Random isotopes in a harmonic triangular bilayer: the zero-point energy

Atoms of mass 1 on the infinite triangular bilayer (one layer directly above the other) have one displacement x each. A site has 6 in-plane bonds and 1 interlayer bond. A bond costs ½K(x_i − x_j)², with K = 2 (in-plane) and 1 (interlayer). Independently, with probability 1/2, each atom has its mass multiplied by 3.
Bound the quantum ground-state energy per atom, e, with ħ = 1.

Bounds and ranges, including those in percent, are rounded outwards (lower ends down, upper ends up). Gaps and other percentages come from the printed bounds.

Let ξ = 1 or 1/3 be the factor on an atom's inverse mass, so that ξ_k = ⟨ξᵏ⟩ = 2/3, 5/9, 14/27, 41/81, 122/243. With D the force-constant matrix in mass-weighted coordinates, e = ½ tr √D per atom. This is 1.75433 to 1.75436 if every ξ = 1, and 1.01286 to 1.01288 if every ξ = 1/3. It is jointly concave in the ξ's and, as a trace norm, jointly convex in their square roots. By Jensen's inequality, the uniform crystal with ξ = 2/3 gives e ≤ 1.4325, and that with ξ = 0.622 ≤ ⟨√ξ⟩² gives e ≥ 1.3835. The latter is also the energy of two pure domains, up to rounding.

At most μ₀ = 1 mode per atom can have ω > 0. The moments μ_k = tr Dᵏ per atom are sums over closed walks on the atoms. Staying has the weight 13/m, and stepping along a bond −K/m. Using one atom j times brings a factor ξ_j:
μ₁ = 13ξ₁ = 26/3
μ₂ = 169ξ₂ + 25ξ₁² = 105
μ₃ = 2197ξ₃ + 975ξ₁ξ₂ − 96ξ₁³ = 39740/27
μ₄ = 28561ξ₄ + 16900ξ₁ξ₃ + 8547ξ₂² − 3936ξ₁²ξ₂ + 432ξ₁⁴ = 198452/9
μ₅ = 371293ξ₅ + 274625ξ₁ξ₄ + 280930ξ₂ξ₃ − 46800ξ₁²ξ₃ − 48720ξ₁ξ₂² + 19920ξ₁³ξ₂ − 2400ξ₁⁵ = 83145296/243

Now 2e sums ω over the modes, and μ_k sums ω²ᵏ. By Hölder's inequality, e ≤ ½√(μ₀μ₁) ≤ 1.4720 and e ≥ ½√(μ₁³/μ₂) ≥ 1.2449. Polynomials that are nonnegative for ω ≥ 0 and have no odd power beyond ω, summed over the modes, do better:
(ω − 2)²(ω − 4)²(ω² + 12ω + 44) = ω⁶ − 48ω⁴ + 1200ω² − 3456ω + 2816 ≥ 0, so 6912e ≤ 2816μ₀ + 1200μ₁ − 48μ₂ + μ₃, or e ≤ 1.3959.
ω(ω − 2)²(ω − 4)²(11ω³ + 132ω² + 556ω + 864) = 11ω⁸ − 456ω⁶ + 6576ω⁴ − 47360ω² + 55296ω ≥ 0, so 110592e ≥ 47360μ₁ − 6576μ₂ + 456μ₃ − 11μ₄, or e ≥ 1.3435.

Such polynomials with n double roots need the moments up to μ_2n, and the best roots are Gauss nodes. The moments are exact, from an expansion in the fluctuations of ξ with the listed number of terms.
n | μ_2n/μ_(2n−1) | terms | e ≥ | e ≤ | gap/upper bound | seconds from n − 1 to n
2 | 15.0 | 589 | 1.3558 | 1.3954 | 2.8% | 0.006
3 | 15.9 | 5283 | 1.3749 | 1.3889 | 1.0% | 0.02
4 | 16.3 | 43420 | 1.3803 | 1.3868 | 0.47% | 0.1
5 | 16.6 | 340684 | 1.3829 | 1.3861 | 0.23% | 1
6 | 16.9 | 2610974 | 1.38386 | 1.38577 | 0.14% | 11
In all, 1.38386 ≤ e ≤ 1.38577.

The random mixture lies 0.01% to 0.16% above two pure domains, so zero-point motion strictly favours demixing. At other probabilities, with n = 5 or the domains for the lower bound:
probability | μ₁ | μ₂ | e ≥ | e ≤ | excess over domains
0.1 | 182/15 | 7909/45 | 1.68018 (domains) | 1.68139 | at most 0.072%
0.25 | 65/6 | 5357/36 | 1.56896 (domains) | 1.57094 | at most 0.13%
0.75 | 6.5 | 751/12 | 1.19822 (domains) | 1.20032 | at most 0.18%
0.9 | 5.2 | 37.8 | 1.08700 (domains) | 1.08832 | at most 0.13%